Deep tunnelling of CF₃ in 2,2,2-trifluoroethanol

The CF₃ group of 2,2,2-trifluoroethanol (SMILES OCC(F)(F)F), with the dihedral C–C–O–H near 60°, turns about its C–C bond. In cm⁻¹, on 2π-periodic functions,

H = −1.06 d²/dφ² + V, V = 1581(1 − cos 3φ)/2 + 6(1 − cos 6φ)/2.

V was fitted to MP2/def2-TZVP energies along a relaxed scan, and F = 1.06 comes from the reduced moment of inertia; the rounded numbers define H.

The ground state, of energy E₀, has period 2π/3. The lowest level whose state gains a phase exp(2πi/3) over that angle lies higher by δ. Bound δ without subtracting two energies. All claims are about this model, not about experiment.

Bounds on E₀, δ and the integrals M and R are rounded outwards (lower ones down, upper ones up), but the tabulated q± and ψ± to the nearest. Ratios, percentages and bounds on δ come from the printed numbers.

Put θ = 3φ, let ψ be the ground state, and write M = ∫ψ² dθ and R = ∫ψ⁻² dθ over one period. Write the other state as fψ, with f(θ + 2π) = exp(2πi/3)f(θ). Then δ = min 9.54∫ψ²|f′|²/∫ψ²|f|². Over any period f changes by √3|f|, so by Cauchy–Schwarz 3|f|² ≤ R∫ψ²|f′|², and δ ≥ 28.62/(MR). Since 4·6 < 1581, V rises all the way from θ = 0 to π, and ψ falls. Now try f = 1 + (exp(2πi/3) − 1)t, with t(θ) = R⁻¹∫₀^θ ψ⁻². It has |f|² = 1 − 3t(1 − t), and ψ²t ≤ θ/R up to π, so ∫ψ²|f|² ≥ M − 3π²/R and δ ≤ 28.62/(MR − 3π²).

A rough E₀ is enough. With c = cos θ, exp(6.36c) has local energy 410.6108 − 729.8256c + 379.8892c² ≥ 60, which is Barta's lower bound. The state cos^24(θ/2) has ⟨c⟩ = 24/25 and energy 9.54·24²/188 + 1581/50 + 6·49/(25·26) ≈ 29.23 + 31.62 + 0.45. So 60 ≤ E₀ ≤ 61.4.

Start at the barrier top with ψ = 1, ψ′ = 0, and follow ψ″ = qψ, q = (V − E₀)/9.54, into the well. By Sturm's comparison a larger q makes ψ larger. On 8 steps of 22.5°, use q₊ = (max V − 60)/9.54 or q₋ = (min V − 61.4)/9.54, with values of ψ± at each step's end:

θ | V | q₋ | q₊ | ψ₋ | ψ₊
180° to 157.5° | 1581.0 to 1521.7 | 153.1 | 159.4 | 64.4 | 71.2
157.5° to 135° | 1521.7 to 1352.5 | 135.3 | 153.2 | 6410 | 9290
135° to 112.5° | 1352.5 to 1098.1 | 108.7 | 135.5 | 406000 | 926000
112.5° to 90° | 1098.1 to 796.5 | 77.05 | 108.8 | 1.40×10⁷ | 5.89×10⁷
90° to 67.5° | 796.5 to 493.1 | 45.25 | 77.20 | 2.26×10⁸ | 2.03×10⁹
67.5° to 45° | 493.1 to 234.5 | 18.15 | 45.40 | 1.54×10⁹ | 3.29×10¹⁰
45° to 22.5° | 234.5 to 61.1 | −0.03649 | 18.29 | 4.15×10⁹ | 2.26×10¹¹
22.5° to 0° | 61.1 to 0.0 | −6.436 | 0.1103 | held | 6.14×10¹¹

The first entries are cosh(12.37π/8) and cosh(12.63π/8). ψ₋ is held constant from the step on which it would turn down, since the true ψ keeps rising. Integrating exactly, M ≤ 2∫ψ₊² ≤ 1.60×10²³ and R ≤ 2∫ψ₋⁻² ≤ 0.1617, which already proves δ ≥ 1.10×10⁻²¹ cm⁻¹. The table refines the steps, and its starred rows use 61.241 ≤ E₀ ≤ 61.242, from 19 plane waves and a Schur complement.

steps | M | R | δ | upper/lower | time
8 | [2.08×10¹⁹, 1.60×10²³] | [0.1583, 0.1617] | [1.10×10⁻²¹, 8.70×10⁻¹⁸] | 7900 | 1 ms
20 | [3.73×10²⁰, 1.35×10²²] | [0.15840, 0.15900] | [1.33×10⁻²⁰, 4.85×10⁻¹⁹] | 36 | 2 ms
100 | [1.56×10²¹, 3.37×10²¹] | [0.15843, 0.15857] | [5.35×10⁻²⁰, 1.16×10⁻¹⁹] | 2.2 | 8 ms
500 | [2.08×10²¹, 2.55×10²¹] | [0.158453, 0.158537] | [7.07×10⁻²⁰, 8.69×10⁻²⁰] | 1.23 | 40 ms
2500 | [2.20×10²¹, 2.41×10²¹] | [0.158457, 0.158533] | [7.49×10⁻²⁰, 8.21×10⁻²⁰] | 1.096 | 200 ms
2500* | [2.217×10²¹, 2.281×10²¹] | [0.1585218, 0.1585240] | [7.91×10⁻²⁰, 8.15×10⁻²⁰] | 1.030 | 200 ms
20000* | [2.2445×10²¹, 2.2526×10²¹] | [0.15852270, 0.15852302] | [8.014×10⁻²⁰, 8.044×10⁻²⁰] | 1.0037 | 1.6 s

At 2500 steps the rough E₀ accounts for 68% of ln(upper/lower). In the end E₀ is known to 0.001 cm⁻¹ and δ to 3.0×10⁻²², or 0.37% of itself; subtraction would need both levels to 24 digits (uncertified, it gives 8.0293×10⁻²⁰). Half a tunnelling period of the CF₃ group in 2,2,2-trifluoroethanol is about 2.1×10⁸ s. Mathieu's deep-well formula 57.24·√(2/π)·s^(3/4)·exp(−4√s), with s = 1581/9.54 ≈ 165.723 and the term 6(1 − cos 6φ)/2 ignored, gives 9.14×10⁻²⁰, or 1.14 times the lower bound.

Gaps and ratios use the printed bounds unless stated. Intermediate decimals and uncertified values are each rounded from full precision. The final bounds are the row with 20000 steps, and the worked staircase is the first row.